A bulk donor with Rashba coupling, in an in-plane Zeeman field

In effective atomic units, H = ½p² + 0.6(σ_xp_y − σ_yp_x) − ½σ_x − 1/r, with Pauli matrices σ. Enclose E, the lowest level with even parity under x → −x combined with σ_x and odd parity in z, in the 3D continuum.

Bounds are rounded outwards (lower ones down, upper ones up). Gaps and percentages come from the printed numbers.

Without the attraction, H₀ has the lowest band ½p² − √((0.6p_y − 0.5)² + (0.6p_x)²). At its minimum the spin lies along the field, and the energy is E₀ = −0.6²/2 − 0.5 = −0.68. Below, a label (m, spin) stands for its normalized projection on the mirror sector.

Absorbing the coupling into a matrix gauge field costs at most (0.36 + 0.36)/2, so the diamagnetic inequality in z > 0 gives E ≥ −0.125 − 0.36 − 0.5 = −0.985. Giving 0.225p² to the attraction puts its lowest level in this sector, n = 2, at −0.125/0.45. Then the band of H₀ − 0.225p² starts at −0.6²/1.1 − 0.5 = −91/110. Together, E ≥ −1.1051. From above, the trial function r e^(−λr) with nℓ, m, spin = 2p, 0, ↑ has ⟨H⟩ = 0.5λ² − 0.5λ − 0.5, and λ = 0.5 gives E ≤ −0.625.

To prove E ≥ ε, show that H − ε has no negative eigenvalue. For a share t of the kinetic energy, write H − ε = [t(p² + λ²)/2 − 1/r] + W. The bracket is diagonal in the Sturmians, which are Coulomb functions with the common exponent λ and ⟨1/r⟩ = 1. Its entries are tλn − 1, with n = radial nodes + ℓ + 1, so only the first few are negative. If W ≥ 0, then W ≥ WP(PWP)⁻¹PW for any projector P (Aronszajn), and with P on a few Sturmians that leaves a finite matrix. For one function φ, with w = ⟨s, Wφ⟩ on each Sturmian s, the determinant changes sign, so that one negative eigenvalue is lifted, if ⟨φ, Wφ⟩ + Σw²/(tλn − 1) < 0. Sturmians left out of a table have w = 0.

Take t = 0.38, λ = 1 and ε = −1. Then the band of H₀ − 0.19p² starts at −0.6²/1.24 − 0.5 = −49/62. That is at least ε + tλ²/2 = −0.81, so W ≥ 0. For the single Sturmian φ with nℓ, m, spin = 2p, 0, ↑,
  Wφ = [1.24/r + 0.5 + 0.6(σ_xp_y − σ_yp_x) − ½σ_x]φ.
The table has each operator's element between s and φ at λ = 1. By scaling, w is their sum with the weights 0.5, 0.6 and −0.5, plus 1.24 for s = φ.
s (nℓ, m, spin) | overlap | σ_xp_y − σ_yp_x | σ_x | w | tλn − 1 | w²/(tλn − 1)
2p, 0, ↑ | 2 | 0 | 2 | 1.240 | −0.24 | −6.407
3p, 0, ↑ | −1 | 0 | −1 | 0 | 0.14 | 0
3d, 1, ↓ | 0 | −√2 | 0 | −0.8485 | 0.14 | 5.143
The last column and ⟨φ, Wφ⟩ = 1.240 add up to −0.024 < 0. That lifts the bracket's only negative entry, so E ≥ −1.

Now P takes all Sturmians with n ≤ N. The upper bound is Rayleigh–Ritz's in the same shells, with its own λ, and both are checked in interval arithmetic.
N | functions | λ | t | lower | upper | gap/binding | seconds, given λ
2 | 1 | 0.95 | 0.4 | −1.00 | −0.62 | 2.8 | 0.009
3 | 4 | 0.95 | 0.32 | −0.910 | −0.743 | 1.2 | 0.009
4 | 10 | 0.95 | 0.26 | −0.866 | −0.789 | 0.56 | 0.009
6 | 35 | 0.8 | 0.257 | −0.8246 | −0.8132 | 0.083 | 0.02
8 | 84 | 0.8 | 0.246 | −0.81773 | −0.81662 | 0.0081 | 0.03
11 | 220 | 0.8 | 0.24 | −0.817087 | −0.817059 | 2.0e-4 | 0.07
15 | 560 | 0.8 | 0.24 | −0.81707207 | −0.81707193 | 1.0e-6 | 0.5
The binding energy obeys 0.13707193 ≤ E₀ − E ≤ 0.13707207, and relative gaps use its lower end. The earlier lower bounds fall short of the best upper one by 123% (diamagnetic inequality), 210% (shared kinetic energy) and 133% (one-function projection).

Perturbation theory from −1/8 adds −0.5 at first order, and −0.36 (ℓ = 2) at second order. Its total, −0.985, is below the best lower bound by 123% of the binding energy.

Keeping only the lowest angular momenta, at N = 11 and the same λ, with t searched afresh:
max ℓ | its weight in ψ at N = 15 (uncertified) | lower | upper
1 | 0.2921 | −1.01 | −0.62
2 | 0.3466 | −0.905 | −0.747
3 | 0.2113 | −0.861 | −0.791
4 | 0.0956 | −0.837 | −0.8079
5 | 0.0364 | −0.8239 | −0.8138

The best Ritz function's moments (uncertified), with the first trial's in brackets, are ⟨1/r⟩ ≈ 0.272 (0.250), ⟨r⟩ ≈ 4.58 (5.00), ⟨σ_xp_y − σ_yp_x⟩ ≈ −0.631 (0) and ⟨σ_x⟩ ≈ 0.983 (1.00).

Other levels, bounded the same way:
sector | level | lower | upper | level − E ≥ | ≤
even mirror parity, even in z | 1 | −1.23510 | −1.23508 | −0.41803 | −0.41800
odd mirror parity, even in z | 1 | −0.86146 | −0.86145 | −0.04439 | −0.04437
odd mirror parity, odd in z | 1 | −0.74971 | −0.74897 | 0.06736 | 0.06811

The sector's lowest level of H + gσ_x is concave in g, and its slope is the mean ⟨σ_x⟩. So the chords between lower bounds at ±g and E ≤ −0.81707193 enclose that mean.
g | lower at g | lower at −g | mean ≥ | ≤
0.1 | −0.71903377 | −0.91560354 | 0.9803 | 0.9854
0.01 | −0.80724237 | −0.82690658 | 0.98295 | 0.98347
0.002 | −0.81510573 | −0.81903859 | 0.98310 | 0.98333